Bottom of the lowest band, from local energies, in a one-dimensional lattice without a centre of inversion

A particle in the infinite continuum has H = −∇² + V, where

V = 1.5 C₁ + 2 C₂ + C₃ + 0.6 C₄
C₁ = cos x
C₂ = sin x
C₃ = cos 2x
C₄ = cos 3x

Here x is the position times the lattice's wave number b, and energies are in units of ħ²b²/2m. Bound the least energy E₀, which is measured from V's mean.

Bounds are rounded outwards (lower ones down, upper ones up). Percentages come from the printed numbers.

Term by term V ≥ −(1.5×1 + 2×1 + 1×1 + 0.6×1) = −5.1, and subdividing the cell proves V ≥ v = −3.01. To improve on E₀ ≥ −3.01, write H = (∇ + ∇S)†·(∇ + ∇S) + ε, with S real and periodic. Here ε = V + ∇²S − |∇S|² is the local energy of exp(−S). The first term is nonnegative and annihilates exp(−S), so min ε ≤ E₀ ≤ max ε (Barta).

Build S from C₁, C₂, C₃ and C₄. Each symmetrized wave C below has −∇²C = tC, so its coefficient in ∇Cᵢ·∇Cⱼ is that in CᵢCⱼ times (tᵢ + tⱼ − t)/2.

wave | t | size at most
C₁ | 1 | 1
C₂ | 1 | 1
C₃ | 4 | 1
C₄ | 9 | 1
C₅ = sin 2x | 4 | 1
C₆ = sin 3x | 9 | 1
C₇ = cos 4x | 16 | 1
C₈ = sin 4x | 16 | 1
C₉ = cos 5x | 25 | 1
C₁₀ = cos 6x | 36 | 1

C₁² = 1/2 + (1/2) C₃, so |∇C₁|² = 1/2 − (1/2) C₃
C₁C₂ = (1/2) C₅, so ∇C₁·∇C₂ = −(1/2) C₅
C₁C₃ = (1/2) C₁ + (1/2) C₄, so ∇C₁·∇C₃ = C₁ − C₄
C₁C₄ = (1/2) C₃ + (1/2) C₇, so ∇C₁·∇C₄ = (3/2) C₃ − (3/2) C₇
C₂² = 1/2 − (1/2) C₃, so |∇C₂|² = 1/2 + (1/2) C₃
C₂C₃ = −(1/2) C₂ + (1/2) C₆, so ∇C₂·∇C₃ = −C₂ − C₆
C₂C₄ = −(1/2) C₅ + (1/2) C₈, so ∇C₂·∇C₄ = −(3/2) C₅ − (3/2) C₈
C₃² = 1/2 + (1/2) C₇, so |∇C₃|² = 2 − 2 C₇
C₃C₄ = (1/2) C₁ + (1/2) C₉, so ∇C₃·∇C₄ = 3 C₁ − 3 C₉
C₄² = 1/2 + (1/2) C₁₀, so |∇C₄|² = 9/2 − (9/2) C₁₀

For S = s₁C₁ + s₂C₂ + s₃C₃ + s₄C₄, ε has mean −0.5 s₁² − 0.5 s₂² − 2 s₃² − 4.5 s₄², and its terms include C₁ times 1.5 − s₁ − 2 s₁s₃ − 6 s₃s₄, C₂ times 2 − s₂ + 2 s₂s₃, C₃ times 1 − 4 s₃ + 0.5 s₁² − 3 s₁s₄ − 0.5 s₂² and C₄ times 0.6 − 9 s₄ + 2 s₁s₃.

The coefficients 1.5, 2, 0.25 and 1/15 would make ∇²S cancel V. Tuned for a term-by-term estimate, S = 0.85 C₁ + 0.27 C₃ + 0.11 C₄ gives
ε = −0.5615 + 0.0128 C₁ + 2 C₂ + 0.00075 C₃ + 0.069 C₄ + 0.4263 C₇ + 0.1782 C₉ + 0.05445 C₁₀.
The waves add up to at most 2.742 in size, so E₀ ≥ −3.31, which is no better than v.

Tuned for the true minimum, S = 0.36 C₁ + C₂ + 0.09 C₃ + 0.05 C₄ gives
ε = −0.59225 + 1.0482 C₁ + 1.18 C₂ + 0.1508 C₃ + 0.2148 C₄ + 0.51 C₅ + 0.18 C₆ + 0.0702 C₇ + 0.15 C₈ + 0.027 C₉ + 0.01125 C₁₀.
Subdivision proves −1.73 ≤ ε ≤ 1.7 everywhere.

Since min ε is concave in S, it can be maximized numerically, and then proved by subdivision. The listed waves join S in order of their terms' sizes in the last ε above. The shortfall is measured from the upper end of −1.622166 ≤ E₀ ≤ −1.622165, which Ritz's method and a Schur complement give in 53 fully symmetric functions (the ground state is positive, so it has that symmetry).

waves in S | rounded coefficients of C₁, C₂, C₃, C₄ | E₀ ≥ | relative shortfall | time
C₁, C₂, C₃ and C₄ | 0.36, 1.0, 0.08, 0.05 | −1.7073 | 5.2% | 17 ms
+ C₅, C₆ | 0.62, 1.5, −0.02, 0.01 | −1.6356 | 0.83% | 34 ms
+ C₇, C₈, C₉, C₁₀ | 0.68, 1.5, −0.01, 0.003 | −1.6238 | 0.10% | 41 ms
+ 10 more from the previous row's ε | 0.70, 1.6, −0.01, −0.003 | −1.62250 | 0.021% | 89 ms

Add one wave to C₁, C₂, C₃ and C₄ and optimize again. C₅ with a rounded coefficient of 0.17 gives E₀ ≥ −1.6361 (removing 84% of the shortfall), C₈ with 0.0052 gives −1.6883 (22%), C₉ with 0.00099 gives −1.7002 (8.3%) and C₁₀ with −0.00074 gives −1.6902 (20%). C₆ and C₇ each remove little or nothing.

Second-order perturbation theory gives −1.5²×(1/2)/1 − 2²×(1/2)/1 − 1²×(1/2)/4 − 0.6²×(1/2)/9 ≈ −3.270, which is provably too low, by about 102% of |E₀|.